A quantum dot of 16 unit cubes in two layers

Layer 1:
· A B ·
C D E F
G H I J

Layer 2:
· · · ·
· K L ·
M N O P

Layers are stacked along z, with x to the right and y up the page. Bound the lowest eigenvalue λ of the continuum −∇² in the union of A to P, with ψ = 0 on its surface. Then bound the probabilities of some well-occupied cubes.

Bounds, including those on probabilities, are rounded outwards (lower ones down, upper ones up). Gaps and the probabilities' ranges come from the printed bounds.

Enlarging the dot lowers λ, so the enclosing 4×3×2 box gives λ ≥ π²(1/16 + 1/9 + 1/4) ≥ 4.180. The ball of the same volume 16, with a radius just under 1.5632, lies lower too (Faber–Krahn), so λ ≥ π²/1.5632² ≥ 4.038. Along a wall-to-wall chord of length ℓ, the kinetic energy is at least π²/ℓ² per unit probability. Summed over the axis-parallel chords through a point, 1/ℓ² is 1/16 + 1/9 + 1/4 = 61/144 in D, E, H and I; 1/16 + 1/4 + 1/4 = 9/16 in G, J, N and O; 1/4 + 1/4 + 1/4 = 3/4 in K and L; 1/16 + 1/4 + 1 = 21/16 in C, F, M and P; 1/9 + 1/4 + 1 = 49/36 in A and B. So λ ≥ 61π²/144 ≥ 4.180.

A plane section, which costs at least its own lowest level (certified separately), can replace two of the chords. Each cube then pays for its section and for the chord normal to it.

normal | sections and their lower bounds | a cheapest cube | λ ≥
x | ADHKN, BEILO 4.69; CGM, FJP 9.58 | D: 4.69 + π²/16 | 5.30
y | GHIJMNOP 3.08; CDEFKL 4.48; AB 12.33 | H: 3.08 + π²/9 | 4.17
z | ABCDEFGHIJ 2.28; KLMNOP 4.48 | D: 2.28 + π²/4 | 4.74

The inscribed 2×2×2 box DEHIKLNO gives λ ≤ 3π²/4 ≤ 7.403. A better trial state mixes the normalized ground states of three boxes, each extended by zero: u₁ on DEHIKLNO (2×2×2, level 7.403), u₂ on CDEFGHIJ (4×2×1, level 12.96) and u₃ on GHIJMNOP (4×1×2, level 12.96). Where they overlap, (∫uᵢuⱼ, ∫∇uᵢ·∇uⱼ) is (0.509, 2.83) for u₁u₂ and u₁u₃; (0.360, 2.00) for u₂u₃. These are rounded to the safe side, and ψ = 10u₁ + u₂ + 2u₃ has ∫ψ² ≥ 136.98 and ∫|∇ψ|² ≤ 982.9, so λ ≤ 7.176.

Hersch's method gives each shared face its own number p, and adds p∫ψ² over that face to the energy on one side and −p∫ψ² on the other, which changes nothing in total. Each cube then separates into intervals with these Robin coefficients at their ends (∞ at walls), and λ is at least the lowest cube's level. The table gives each interval's two coefficients and its ground state, with rounded constants and coordinates measured within the cube, and adds up the exact levels, each rounded down.

cube | x ends: ground state | y | z | level ≥
A | (∞, 0): sin(πx/2) | (−2.5, ∞): sinh(2.46(1−y)) | (∞, ∞): sin(πz) | 2.46 − 6.08 + 9.86 = 6.24
B | (0, ∞): cos(πx/2) | (−2.5, ∞): sinh(2.46(1−y)) | (∞, ∞): sin(πz) | 2.46 − 6.08 + 9.86 = 6.24
C | (∞, −2.3): sinh(2.25x) | (−0.5, ∞): sin(1.17(1−y)) | (∞, ∞): sin(πz) | −5.06 + 1.35 + 9.86 = 6.15
D | (2.3, 0): cos(1.12(1−x)) | (0, 2.5): cos(1.14y) | (∞, 0.5): sin(1.84z) | 1.25 + 1.30 + 3.37 = 5.92
E | (0, 2.3): cos(1.12x) | (0, 2.5): cos(1.14y) | (∞, 0.5): sin(1.84z) | 1.25 + 1.30 + 3.37 = 5.92
F | (−2.3, ∞): sinh(2.25(1−x)) | (−0.5, ∞): sin(1.17(1−y)) | (∞, ∞): sin(πz) | −5.06 + 1.35 + 9.86 = 6.15
G | (∞, −1.4): sinh(1.14x) | (∞, 0.5): sin(1.84y) | (∞, 0.9): sin(1.99z) | −1.31 + 3.37 + 3.97 = 6.03
H | (1.4, 0): cos(0.967(1−x)) | (∞, 0): sin(πy/2) | (∞, 0.1): sin(1.63z) | 0.93 + 2.46 + 2.66 = 6.05
I | (0, 1.4): cos(0.967x) | (∞, 0): sin(πy/2) | (∞, 0.1): sin(1.63z) | 0.93 + 2.46 + 2.66 = 6.05
J | (−1.4, ∞): sinh(1.14(1−x)) | (∞, 0.5): sin(1.84y) | (∞, 0.9): sin(1.99z) | −1.31 + 3.37 + 3.97 = 6.03
K | (∞, 0): sin(πx/2) | (−0.1, ∞): sin(1.50(1−y)) | (−0.5, ∞): sin(1.17(1−z)) | 2.46 + 2.26 + 1.35 = 6.07
L | (0, ∞): cos(πx/2) | (−0.1, ∞): sin(1.50(1−y)) | (−0.5, ∞): sin(1.17(1−z)) | 2.46 + 2.26 + 1.35 = 6.07
M | (∞, −2.1): sinh(2.03x) | (∞, ∞): sin(πy) | (−0.9, ∞): sin(0.542(1−z)) | −4.12 + 9.86 + 0.29 = 6.03
N | (2.1, 0): cos(1.09(1−x)) | (∞, 0.1): sin(1.63y) | (−0.1, ∞): sin(1.50(1−z)) | 1.19 + 2.66 + 2.26 = 6.11
O | (0, 2.1): cos(1.09x) | (∞, 0.1): sin(1.63y) | (−0.1, ∞): sin(1.50(1−z)) | 1.19 + 2.66 + 2.26 = 6.11
P | (−2.1, ∞): sinh(2.03(1−x)) | (∞, ∞): sin(πy) | (−0.9, ∞): sin(0.542(1−z)) | −4.12 + 9.86 + 0.29 = 6.03

Hence λ ≥ 5.92, set by D and E, which beats the planes' 5.30. Subdividing tightens this. Each row below uses the optimal p on its grid for the lower bound, and Rayleigh–Ritz with piecewise triquadratic functions for the upper one. Graded parts grow as 1:3:5 from both ends.

parts per side | numbers p | functions | lower | upper | gap/upper | time
1 | 25 | 53 | 6.04 | 6.57 | 8.1% | 10 ms
2 equal | 292 | 691 | 6.17 | 6.46 | 4.5% | 70 ms
4 equal | 2704 | 6791 | 6.28 | 6.43 | 2.3% | 1.0 s
4 graded | 2704 | 6791 | 6.322 | 6.413 | 1.4% | 0.9 s
6 graded | 9540 | 24443 | 6.360 | 6.407 | 0.73% | 8.7 s

Add a potential ±v where the ground state has probability P. As a trial state it gives λ(±v) ≤ λ ± vP, so with λ ≤ 6.407, Hersch's lower bounds on λ(+v) and λ(−v) confine P.

place | v | λ(+v) ≥ | λ(−v) ≥ | proved range of P | best trial state
D | 2 | 6.576 | 5.980 | 8.4% to 21.4% | 14.5%
H | 2 | 6.541 | 6.033 | 6.7% to 18.7% | 12.8%
N | 2 | 6.508 | 6.076 | 5.0% to 16.6% | 10.8%